24 + 5 unequal charges on the sphere S² with the logarithmic repulsion −ln r

29 classical particles lie on the unit sphere in ℝ³: 24 of kind A with charge q = 1 and 5 of kind B with charge q = 3. A pair at chord distance r has the energy qq′ times −ln r. Enclose the lowest total energy E₀.

Bounds are rounded outwards (lower ones down, upper ones up). Unless stated otherwise, gaps come from the printed bounds, and shares of the gap are rounded so that they add up.

With t = x·y = 1 − r²/2, two unit charges have f(t) = −½ ln(2 − 2t). The zonal polynomials of S² are P₁ = t, P₂ = (3t² − 1)/2, P₃ = (5t³ − 3t)/2, P₄ = (35t⁴ − 30t² + 3)/8, … By the addition theorem, Σ_ij z_i z_j P_k(t_ij) ≥ 0 for any weights z.

First take z = q. Then any h = Σ c_k P_k ≤ f with c₁, c₂, … ≥ 0 gives E₀ ≥ [1521c₀ − 69h(1)]/2, as Σq = 39 and Σq² = 69. That is the Delsarte–Yudin problem for M = 507/23 ≈ 22.043 equal particles. If their low multipoles vanished, a particle's partners would have Σ t^j = M⟨t^j⟩ − 1, with the uniform average ⟨t^j⟩, that is −1, 6.3478, −1, 3.4087, −1, 2.1491, … The best h of degree m touches f at the nodes t of their Gauss or Radau rule, with weights w, and proves 34.5 Σ w f. The table skips some m, and uses the unrounded t and w.
m | t (w) | f(t) | lower bound
1 | −0.048 (21.04) | −0.3698 | −268.5
2 | −1 (5.22), 0.267 (15.82) | −0.6931, −0.1914 | −229.4
3 | −0.603 (10.37), 0.492 (10.67) | −0.5824, −0.008129 | −211.4
4 | −1 (2.27), −0.339 (10.54), 0.590 (8.23) | −0.6931, −0.4926, 0.09875 | −205.53
5 | −0.796 (5.55), −0.088 (9.04), 0.654 (6.45) | −0.6393, −0.3889, 0.1843 | −202.79
7 | −0.911 (2.54), −0.525 (5.84), 0.088 (7.21), 0.686 (5.46) | −0.6705, −0.5576, −0.3004, 0.2331 | −201.88

A single h touches f at the same t for all pairs, whatever their charges. Instead give pairs of the kinds a and b their own h_ab = c_ab + Σ G_k[a, b] P_k ≤ f. If the matrices G_k are positive semidefinite, each multipole term T_k = ½ Σ_ij q_i q_j G_k[a_i, a_j] P_k(t_ij) is nonnegative, and E is a constant plus Σ_pairs qq′(f − h_ab) + Σ T_k. A certificate of degree 4, checked in interval arithmetic, is
h_AA = −0.23035 + 0.665 P₁ + 0.287 P₂ + 0.1377 P₃ + 0.0529 P₄
h_AB = −0.23415 + 0.6419 P₁ + 0.2574 P₂ + 0.1056 P₃ + 0.0311 P₄
h_BB = −0.24106 + 0.6197 P₁ + 0.2309 P₂ + 0.0817 P₃ + 0.0183 P₄
The G_k pass an exact positivity test, with determinants 6.5×10⁻⁵, 1.4×10⁻⁵, 9.9×10⁻⁵, 8.6×10⁻⁷. The constant is qq′c_ab for each pair, less ½q² Σ_k G_k[a, a] for each particle:
E₀ ≥ 276 × (−0.23035) + 360 × (−0.23415) + 90 × (−0.24106) − 12 × 1.1426 − 22.5 × 0.9506 = −204.6657.

Semidefinite programs give the best certificates. The middle columns are the dual optimum's nearest shell with at least 0.05 partners, as t (partners), and are uncertified.
degree | A around A | A around B | B around B | lower bound | seconds
1 | −0.006 (23) | −0.061 (24) | −0.12 (4) | −268.3 | 0.07
2 | 0.324 (17.88) | 0.246 (17.03) | 0.16 (3.42) | −229.0 | 0.1
4 | 0.667 (9.64) | 0.548 (8.11) | 0.421 (2.44) | −204.59 | 0.2
6 | 0.782 (5.9) | 0.611 (6.63) | 0.439 (2.12) | −200.34 | 0.3
9 | 0.818 (4.09) | 0.662 (6.22) | 0.467 (1.14) | −199.3396 | 0.5
15 | 0.82 (3.6) | 0.666 (7.47) | 0.476 (0.06) | −199.2991 | 0.9
24 | 0.819 (3.58) | 0.666 (7.51) | −0.01 (3.33) | −199.2971 | 1.8

The best of 800 numerical descents (point group Cs) has its nearest pairs in these ranges (up to four in a row).
pairs | t (partners) | energy of all such pairs
A around A | 0.85 to 0.76 (4.08), 0.58 to 0.29 (5.17), 0.22 (0.25), 0.06 to −1 (13.5) | −66.64688
A around B | 0.7 to 0.64 (5.8), 0.31 to 0.02 (7), −0.22 to −0.53 (8.4), −0.71 to −0.82 (2.4) | −97.44592
B around B | 0.48 (1.2), 0.02 (0.8), −0.49 (0.4), −0.86 (1.6) | −35.15367
So −199.2971 ≤ E₀ ≤ −199.2464. Relative to the correlation energy (the 59.02 saved over random positions), the gap is 4.5% with a single h of degree 7, and with matrices 117% at degree 1, 50% at 2, 9.1% at 4, 1.9% at 6, 0.16% at 9, 0.089% at 15 and 0.086% at 24.

From unrounded values, the last gap comes from f − h on AA pairs (36%), f − h on AB pairs (13%), T₆ (11%), T₁₀ (7%) and other terms, each no larger (33% in all). In the degree-24 certificate, the top eigenvectors of G₁, G₂, …, times the charges, weight a B 2.84, 2.53, 2.09, 1.53, 0.9, 0.21, −0.49, −1.16 times as much as an A, against the charge ratio 3.